Band minimum with Rashba spin–orbit coupling, in a rectangular lattice with plane group pm

A spin-½ particle in the infinite plane has H = p² + 0.6 p₁σy − 0.6 p₂σx + V, where p₁ and p₂ are the components of −i∇ along ∇x and across it (on the side of ∇y), and

V = −0.4 C₁ − 0.4 C₂ + 0.3 C₃
C₁ = cos x
C₂ = cos y
C₃ = cos x sin y

The coordinates are the phases bᵢ·r of the cell's reciprocal basis, so ∇² = ∂x² + 1.5∂y², with energies in units of ħ²b₁²/2m. Reciprocal vectors G = (h, j) have integer entries, and |G|² = h² + 1.5j². Bound its least energy E₁ over all Bloch vectors.

Bounds are rounded outwards (lower ones down, upper ones up), and squared distances are rounded up. Percentages come from the printed numbers.

Term by term V ≥ −(0.4×1 + 0.4×1 + 0.3×1) = −1.1, and subdividing the cell proves V ≥ v = −0.901. First bound E₀, the least energy of p² + V, whose eigenfunction is positive and so fully symmetric.

function | t = p² | mean square
f₁ = 1 | 0 | 1
f₂ = cos x | 1 | 1/2
f₃ = cos y | 1.5 | 1/2
f₄ = sin y | 1.5 | 1/2
f₅ = cos x cos y | 2.5 | 1/4
f₆ = cos x sin y | 2.5 | 1/4
f₇ = cos 2x | 4 | 1/2
f₈ = cos 2x sin y | 5.5 | 1/4

C₁f₁ = f₂
C₂f₁ = f₃
C₃f₁ = f₆
Vf₁ = −0.4 f₂ − 0.4 f₃ + 0.3 f₆
C₁f₂ = (1/2) f₁ + (1/2) f₇
C₂f₂ = f₅
C₃f₂ = (1/2) f₄ + (1/2) f₈
Vf₂ = −0.2 f₁ + 0.15 f₄ − 0.4 f₅ − 0.2 f₇ + 0.15 f₈

Orthogonal to f₁ and f₂, p² + V ≥ t + v ≥ 1.5 − 0.901 = 0.599. So E = −0.188 is a lower bound if the Schur complement of p² + V − E on f₁ and f₂ is nonnegative. Each other function lowers that by at most the product of its couplings over t + v − E, which leaves [[a, b], [b, c]], with
a = 0.188 − 0.08/0.787 − 0.0225/1.787 ≥ 0.0737
c = 0.594 − 0.01125/0.787 − 0.04/1.787 − 0.02/3.287 − 0.005625/4.787 ≥ 0.55
b = −0.2
As a > 0 and ac ≥ b², E₀ ≥ −0.188. From above, f₁ + u f₂ has energy (−0.4 u + 0.5 u²)/(1 + 0.5 u²), and u = 0.37 gives E₀ ≤ −0.074. More functions give −0.1369 ≤ E₀ ≤ −0.1368.

Without V the least energy is min [p² − 0.6 |p|] = −0.09, so E₁ ≥ −0.991. Multiplying the minimizing spinor plane wave by that eigenfunction gives E₁ ≤ E₀ − 0.09 ≤ −0.226. Completing squares, H = (p₁ + 0.3σy)² + (p₂ − 0.3σx)² − 0.18 + V. A gauge field, even a matrix one, can't bring the kinetic energy below that of the spinor's modulus, so this diamagnetic inequality gives E₁ ≥ E₀ − 0.18 ≥ −0.317. Or give a share s of p² to the spin terms and the rest to V, and add the two parts' least energies. These rows include the best of s = 0.1, 0.2, …, 0.9:

s | spin part ≥ | lattice part ≥ | E₁ ≥
0.3 | −0.300 | −0.189 | −0.489
0.5 | −0.180 | −0.249 | −0.429
0.7 | −0.129 | −0.353 | −0.482

V's symmetries, with the spin turned to match, and time reversal leave 1/4 of the zone, a quadrilateral with corners Γ = (0, 0), X = (1/2, 0), Y = (0, 1/2) and S = (1/2, 1/2). Keep 82 spinor waves, and use H ≥ p² − 0.6 |p| − 0.901 on the rest, with |p| ≥ |G| − max |k|, in a Schur complement at energy 0.7, to get a lower matrix. Cut the domain into cells, and let μ be the lower matrix's least eigenvalue at k, which is at most the lowest band there. For any point c, μ − |k − c|² is concave in k, so its least value at the corners bounds the whole cell. With rounded entries, eight triangles give E₁ ≥ −0.273:

corners | μ there | c | squared distance to c | least difference
Γ, (0, 1/4), (1/4, 1/4) | −0.183, −0.250, −0.250 | (0.12, 0.21) | 0.081, 0.017, 0.020 | −0.270
Γ, (1/4, 0), (1/4, 1/4) | −0.183, −0.238, −0.250 | (0.24, 0.14) | 0.087, 0.030, 0.019 | −0.270
(0, 1/4), Y, (1/4, 1/4) | −0.250, −0.167, −0.250 | (0.12, 0.26) | 0.015, 0.101, 0.018 | −0.268
(1/4, 0), (3/8, 1/8), (1/4, 1/4) | −0.238, −0.246, −0.250 | (0.25, 0.14) | 0.030, 0.016, 0.019 | −0.269
(1/4, 0), X, (3/8, 1/8) | −0.238, −0.211, −0.246 | (0.33, 0.08) | 0.016, 0.039, 0.006 | −0.254
(1/4, 1/4), Y, S | −0.250, −0.167, −0.143 | (0.23, 0.33) | 0.010, 0.097, 0.117 | −0.264
(1/4, 1/4), X, (1/2, 1/4) | −0.250, −0.211, −0.236 | (0.35, 0.16) | 0.023, 0.061, 0.035 | −0.273
(1/4, 1/4), (1/2, 1/4), S | −0.250, −0.236, −0.143 | (0.35, 0.25) | 0.010, 0.023, 0.117 | −0.260

Ritz's value at about (0.225, 0.200), found by the bisection below, gives E₁ ≤ −0.252554. The slack is the distance to the best upper bound, as a share of E₀ − E₁ ≈ 0.116. Now bisect the worst cell repeatedly, each half keeping its parent's bound if that is better. Here the corner values and distances aren't rounded.

method | E₁ ≥ | slack | time
diamagnetic | −0.317 | 56% | –
sharing, s = 0.5 | −0.429 | 152% | –
two triangles | −0.323 | 61% | 8 ms
eight triangles | −0.272 | 17% | 52 ms
30 triangles | −0.2545 | 1.7% | 0.2 s
120 triangles | −0.252555 | 0.00086% | 0.8 s

So −0.252555 ≤ E₁ ≤ −0.252554. At Γ the band is at least −0.183, so the minimum isn't there. The spin terms gain between 1.28 and 1.29 times what they do without V. At other couplings:

spin–orbit terms times | E₀ − E₁ | without V | a near-best k
0.5 | [0.028, 0.029] | 0.023 | (0, 0.12)
1 | [0.115, 0.116] | 0.090 | (0.22, 0.20)
1.5 | [0.279, 0.280] | 0.203 | (0.50, 0.27)